Band minimum with Rashba spin–orbit coupling, in a hexagonal lattice with plane group p31m

A spin-½ particle in the infinite plane has H = p² + 0.3 p₁σy − 0.3 p₂σx + V, where p₁ and p₂ are the components of −i∇ along ∇x and across it (on the side of ∇y), and

V = −0.3 C₁ + 0.1 C₂
C₁ = cos x + cos y + cos(x − y)
C₂ = sin(3x − 2y) + sin(3x − y) − sin(2x − 3y) − sin(2x + y) − sin(x − 3y) − sin(x + 2y)

The coordinates are the phases bᵢ·r of the cell's reciprocal basis, so ∇² = ∂x² + ∂x∂y + ∂y², with energies in units of ħ²b₁²/2m. Reciprocal vectors G = (h, j) have integer entries, and |G|² = h² + hj + j². Bound its least energy E₁ over all Bloch vectors.

Bounds are rounded outwards (lower ones down, upper ones up), and squared distances are rounded up. Percentages come from the printed numbers.

Term by term V ≥ −(0.3×3 + 0.1×6) = −1.5, and subdividing the cell proves V ≥ v = −0.947. First bound E₀, the least energy of p² + V, whose eigenfunction is positive and so fully symmetric.

function | t = p² | mean square
f₁ = 1 | 0 | 1
f₂ = cos x + cos y + cos(x − y) | 1 | 3/2
f₃ = cos(2x − y) + cos(x − 2y) + cos(x + y) | 3 | 3/2
f₄ = sin(2x − y) − sin(x − 2y) − sin(x + y) | 3 | 3/2
f₅ = cos 2x + cos 2y + cos(2x − 2y) | 4 | 3/2
f₆ = sin(3x − 2y) + sin(3x − y) − sin(2x − 3y) − sin(2x + y) − sin(x − 3y) − sin(x + 2y) | 7 | 3
f₇ = sin(4x − 2y) − sin(2x − 4y) − sin(2x + 2y) | 12 | 3/2
f₈ = sin(4x − 3y) + sin(4x − y) − sin(3x − 4y) − sin(3x + y) − sin(x − 4y) − sin(x + 3y) | 13 | 3

C₁f₁ = f₂
C₂f₁ = f₆
Vf₁ = −0.3 f₂ + 0.1 f₆
C₁f₂ = (3/2) f₁ + f₂ + f₃ + (1/2) f₅
C₂f₂ = f₄ + (1/2) f₆ + f₇ + (1/2) f₈
Vf₂ = −0.45 f₁ − 0.3 f₂ − 0.3 f₃ + 0.1 f₄ − 0.15 f₅ + 0.05 f₆ + 0.1 f₇ + 0.05 f₈

Orthogonal to f₁ and f₂, p² + V ≥ t + v ≥ 3 − 0.947 = 2.053. So E = −0.172 is a lower bound if the Schur complement of p² + V − E on f₁ and f₂ is nonnegative. Each other function lowers that by at most the product of its couplings over t + v − E, which leaves [[a, b], [b, c]], with
a = 0.172 − 0.03/6.225 ≥ 0.1671
c = 1.308 − 0.15/2.225 − 0.03375/3.225 − 0.0075/6.225 − 0.015/11.225 − 0.0075/12.225 ≥ 1.2269
|b| = |−0.45 − 0.015/6.225| ≤ 0.4525
As a > 0 and ac ≥ b², E₀ ≥ −0.172. From above, f₁ + u f₂ has energy (−0.9 u + 1.05 u²)/(1 + 1.5 u²), and u = 0.35 gives E₀ ≤ −0.157. More functions give −0.16896 ≤ E₀ ≤ −0.16895.

Without V the least energy is min [p² − 0.3 |p|] = −0.0225, so E₁ ≥ −0.9695. Multiplying the minimizing spinor plane wave by that eigenfunction gives E₁ ≤ E₀ − 0.0225 ≤ −0.1914. Completing squares, H = (p₁ + 0.15σy)² + (p₂ − 0.15σx)² − 0.045 + V. A gauge field, even a matrix one, can't bring the kinetic energy below that of the spinor's modulus, so this diamagnetic inequality gives E₁ ≥ E₀ − 0.045 ≥ −0.2140. Or give a share s of p² to the spin terms and the rest to V, and add the two parts' least energies. These rows include the best of s = 0.1, 0.2, …, 0.9:

s | spin part ≥ | lattice part ≥ | E₁ ≥
0.1 | −0.2250 | −0.1885 | −0.4135
0.3 | −0.0750 | −0.2407 | −0.3157
0.5 | −0.0450 | −0.3191 | −0.3641

V's symmetries, with the spin turned to match, and time reversal leave 1/12 of the zone, a triangle with corners Γ = (0, 0), M = (1/2, 0) and K = (1/3, 1/3). Keep 146 spinor waves, and use H ≥ p² − 0.3 |p| − 0.947 on the rest, with |p| ≥ |G| − max |k|, in a Schur complement at energy 0.4, to get a lower matrix. Cut the domain into cells, and let μ be the lower matrix's least eigenvalue at k, which is at most the lowest band there. For any point c, μ − |k − c|² is concave in k, so its least value at the corners bounds the whole cell. With rounded entries, eight triangles give E₁ ≥ −0.2014:

corners | μ there | c | squared distance to c | least difference
Γ, (1/8, 0), (1/12, 1/12) | −0.1860, −0.1993, −0.1997 | (0.09, 0.04) | 0.0133, 0.0015, 0.0017 | −0.2014
(1/12, 1/12), (1/6, 1/24), (1/8, 1/8) | −0.1997, −0.1988, −0.1973 | (0.12, 0.07) | 0.0011, 0.0017, 0.0034 | −0.2008
(1/8, 0), (1/6, 1/24), (1/12, 1/12) | −0.1993, −0.1988, −0.1997 | (0.12, 0.04) | 0.0015, 0.0023, 0.0017 | −0.2014
(1/8, 0), (1/4, 0), (1/6, 1/24) | −0.1993, −0.1939, −0.1988 | (0.17, 0) | 0.0021, 0.0064, 0.0017 | −0.2014
(1/8, 1/8), (1/6, 1/24), (1/6, 1/6) | −0.1973, −0.1988, −0.1890 | (0.15, 0.07) | 0.0023, 0.0007, 0.0113 | −0.2003
(1/6, 1/24), (1/4, 0), (1/6, 1/6) | −0.1988, −0.1939, −0.1890 | (0.17, 0.06) | 0.0005, 0.0052, 0.0111 | −0.2001
(1/6, 1/6), M, K | −0.1890, −0.1407, −0.1328 | (0.24, 0.15) | 0.0045, 0.0511, 0.0595 | −0.1935
(1/4, 0), M, (1/6, 1/6) | −0.1939, −0.1407, −0.1890 | (0.24, 0.06) | 0.0031, 0.0556, 0.0090 | −0.1980

Ritz's value at about (0.104, 0.073), found by the bisection below, gives E₁ ≤ −0.199684. The slack is the distance to the best upper bound, as a share of E₀ − E₁ ≈ 0.0307. Now bisect the worst cell repeatedly, each half keeping its parent's bound if that is better. Here the corner values and distances aren't rounded.

method | E₁ ≥ | slack | time
diamagnetic | −0.2140 | 47% | –
sharing, s = 0.3 | −0.3157 | 378% | –
one triangle | −0.2448 | 147% | 13 ms
eight triangles | −0.2010 | 4.3% | 0.1 s
30 triangles | −0.19991 | 0.74% | 0.6 s
120 triangles | −0.199700 | 0.052% | 3.2 s

So −0.199700 ≤ E₁ ≤ −0.199684. At Γ the band is at least −0.1860, so the minimum isn't there. The spin terms gain between 1.36 and 1.37 times what they do without V. At other couplings:

spin–orbit terms times | E₀ − E₁ | without V | a near-best k
0.5 | [0.0076, 0.0077] | 0.0056 | (0.05, 0.03)
1 | [0.0307, 0.0308] | 0.0225 | (0.10, 0.07)
1.5 | [0.0699, 0.0700] | 0.0506 | (0.14, 0.14)